A three-state model of the dipole moment μ_z of quartet BeN, bounded by hand

BeN has a bond of 1.61 Å, with z pointing from Be to N. Take the Coulomb Hamiltonian Ĥ of 7 electrons (4 more are frozen) in 8 orbitals: 3σ² 4σ² 1π² 5σ¹ of Hartree–Fock (ROHF) in cc-pVTZ, and the 3 virtual combinations closest to the ANO-RCC-MB space. A is the dipole moment μ_z, Σqz over all charges q, about the centre of nuclear charge (in D).

Keep only the ROHF determinant Φ and the normalized parts 4σ 1π → 2π 6σ of ĤΦ and 1π → 2π of AΦ. In that order, rounding defines a finite model. With rows separated by semicolons, the energy above Φ's, in 0.01 Eh, is
H = [0, 6, 0; 6, 111, 11; 0, 11, 38],
and A = −1.647 + 0.1B, with
B = [0, 0, 24; 0, 115, 23; 24, 23, 70].
Enclose ⟨B⟩ in the lowest eigenvector ψ of H, whose eigenvalue is E₀. Bounds are rounded outwards.

The bounds on s² and 2sΔ, and the second proof's energy U, are rounded up before they are used. Widths and the percentage come from the printed numbers.

Without its first row and column, H has Gershgorin discs that start at 111 − 11 = 100 and 38 − 11 = 27. By interlacing, its second eigenvalue is at least β = 27. The discs of B give −24 ≤ B ≤ 138. A trial vector with mean energy U and variance σ² is within an angle of ψ whose sine s obeys s² ≤ σ²/(σ² + (β − U)²). If B has mean b and variance Δ² in it, splitting ψ along and across it gives b − 2sΔ − s²(b + 24) ≤ ⟨B⟩ ≤ b + 2sΔ + s²(138 − b).

Φ itself has U = b = 0, σ² = 6² = 36 and Δ² = 24² = 576. So s² ≤ 36/(36 + 27²) ≈ 0.0471, 2sΔ ≤ 10.5, and ⟨B⟩ lies in [−12, 17].

First-order perturbation theory gives (1, −6/111, 0/38), and 20 times that rounds to v = (20, −1, 0). Then v·v = 401, Hv = (−6, 9, −11) and Bv = (0, −115, 457), so U = −129/401 ≈ −0.321696, σ² = 238/401 − U² ≈ 0.49003, b = 115/401 ≈ 0.287 and Δ² = 222074/401 − b² ≈ 553.7. So s² ≤ 0.49003/(0.49003 + 27.322²) ≈ 0.000657, 2sΔ ≤ 1.21, and ⟨B⟩ lies in [−1.0, 1.6].

Correcting each entry but the first by its residual over H_ii − U gives (20, −1 − 8.7/111.3, 11/38.3), and 5 times that rounds to v = (100, −5, 1). Then v·v = 10026, Hv = (−30, 56, −17) and Bv = (24, −552, 2355), so U = −3297/10026 ≈ −0.328845, σ² = 4325/10026 − U² ≈ 0.32324, b = 7515/10026 ≈ 0.750 and Δ² = 5851305/10026 − b² ≈ 583.1. So s² ≤ 0.32324/(0.32324 + 27.329²) ≈ 0.000433, 2sΔ ≤ 1.01, and ⟨B⟩ lies in [−0.3, 1.9].

Correcting each entry but the first by its residual over H_ii − U gives (100, −5 − 54.4/111.3, 1 + 16.7/38.3), and 5 times that rounds to v = (500, −27, 7). Then v·v = 250778, Hv = (−162, 80, −31) and Bv = (168, −2944, 11869), so U = −83377/250778 ≈ −0.3324733, σ² = 33605/250778 − U² ≈ 0.023464, b = 246571/250778 ≈ 0.983 and Δ² = 149568521/250778 − b² ≈ 595.5. So s² ≤ 0.023464/(0.023464 + 27.332²) ≈ 3.15×10⁻⁵, 2sΔ ≤ 0.274, and ⟨B⟩ lies in [0.70, 1.27].

A second proof needs no gap. If H + λB − L is positive, its mean in ψ gives λ⟨B⟩ ≥ L − E₀ ≥ L − U, with U = −0.33247 from the last v. Each L is just under the lowest eigenvalue of H + λB, found numerically, at the best of 12 round λ of each sign. For λ = 0.005 and L = −0.32775 that matrix is [0.32775, 6, 0.12; 6, 111.90275, 11.115; 0.12, 11.115, 38.67775]. Eliminating from the last row up, exactly but shown rounded, leaves [0.327378, 5.965515; 5.965515, 108.708582], and finally 0.327378 − 5.965515²/108.708582 ≈ 1×10⁻⁵. All pivots are positive, so ⟨B⟩ ≥ (−0.32775 + 0.33247)/0.005 = 0.944.

For λ = −0.005 and L = −0.33866 that matrix is [0.33866, 6, −0.12; 6, 110.76366, 10.885; −0.12, 10.885, 37.98866]. Eliminating from the last row up, exactly but shown rounded, leaves [0.338281, 6.034384; 6.034384, 107.64475], and finally 0.338281 − 6.034384²/107.64475 ≈ 4×10⁻⁶. All pivots are positive, so ⟨B⟩ ≤ (−0.33866 + 0.33247)/(−0.005) = 1.238.

The second proof's interval is 1.9 times narrower than the first proof's best. Together they put ⟨B⟩ in [0.944, 1.238], and this model's ⟨A⟩ in [−1.5526, −1.5232] D. Diagonalization (uncertified) gives E₀ = −0.33279, a second eigenvalue of 36.4 against β = 27, and ⟨B⟩ = 1.091, of whose size the width is 27%. With all ⁴A₂ states of these orbitals, ⟨A⟩ would be −1.19; the bounds cover neither the truncation nor the rounding.